Ground state of 5 logarithmic charges on the interval (−1, 2) beside 3 fixed charges

5 classical unit charges move on the interval (−1, 2), with the pair energy −ln|x − x′|. Each also has the energy U(x) = −ln|x + 1| − ln|x| − ln|x − 2|, from a charge 1 fixed at −1, a charge 1 fixed at 0 and a charge 1 fixed at 2. Find the lowest energy E₀, and how many charges lie on each side of 0.

Bounds, including the cost of any other n, are rounded outwards (lower ones down, upper ones up). Gaps come from the printed bounds.

With the order fixed, and the number n of charges left of 0, every term is convex, so the energy lies above its tangent plane and a stationary point is that sector's minimum. Following Stieltjes, let y = Π(x − x_i). The force on x_i from the other mobile charges is y″/(2y′), and must equal U′ = −1/(x + 1) − 1/x − 1/(x − 2). So (x³ − x² − 2x)y″ + (6x² − 4x − 4)y′ vanishes at all 5 zeros of y, and is a multiple of y. The leading power fixes the factor as 50x + λ, with λ still free.

Moving 50xy to the left leaves a tridiagonal eigenvalue problem for λ:
1 ↦ −50x
x ↦ −44x² − 4x − 4
x² ↦ −36x³ − 10x² − 12x
x³ ↦ −26x⁴ − 18x³ − 24x²
x⁴ ↦ −14x⁵ − 28x⁴ − 40x³
x⁵ ↦ −40x⁵ − 60x⁴
The leading minors of λ minus this matrix, by the three-term recursion, are
λ
λ² + 4λ − 200
λ³ + 14λ² − 688λ − 2000
λ⁴ + 32λ³ − 1300λ² − 17840λ + 136800
λ⁵ + 60λ⁴ − 1444λ³ − 68800λ² + 352800λ + 5910400
λ⁶ + 100λ⁵ + 116λ⁴ − 153440λ³ − 1307200λ² + 35008000λ + 121504000

The last has 6 real roots. Each gives a y with a different n, as isolating its zeros in interval arithmetic shows, so every sector is covered. Σx and E use the unrounded zeros.
λ | Σx | zeros | n | E, at least
−75.75 | −2.554 | −0.92, −0.747, −0.517, −0.28, −0.091 | 5 | 15.0982
−46.541 | −0.467 | −0.898, −0.679, −0.4, −0.14, 1.649 | 4 | 6.0003
−22.448 | 1.254 | −0.867, −0.586, −0.24, 1.195, 1.752 | 3 | 0.7614
−3.228 | 2.627 | −0.825, −0.449, 0.746, 1.356, 1.798 | 2 | −1.366176
14.002 | 3.857 | −0.75, 0.396, 0.937, 1.448, 1.826 | 1 | −0.8633
33.964 | 5.283 | 0.211, 0.612, 1.084, 1.525, 1.85 | 0 | 2.4920
Each sector attains its E, so −1.366176 ≤ E₀ ≤ −1.366175, with n = 2. Any other n costs at least 0.50 more. For n = 2, y ≈ x⁵ − 2.627x⁴ + 0.1948x³ + 2.838x² − 0.5431x − 0.6729.

Cluster bounds, for comparison. Averaging over all subsets of m charges, E is 20/(m(m − 1)) times the mean energy of a subset in the weaker field tU, with t = (m − 1)/4. The same equation gives a subset's minimum. The last column is the gap per pair, relative to the unit coupling.
m | t | best positions | minimum | factor | lower bound | gap
2 | 1/4 | −0.713, 1.63 | −0.81964 | 10 | −8.197 | 68%
3 | 1/2 | −0.737, 0.828, 1.745 | −1.33997 | 10/3 | −4.467 | 31%
4 | 3/4 | −0.746, 0.53, 1.249, 1.797 | −1.38970 | 5/3 | −2.317 | 9.5%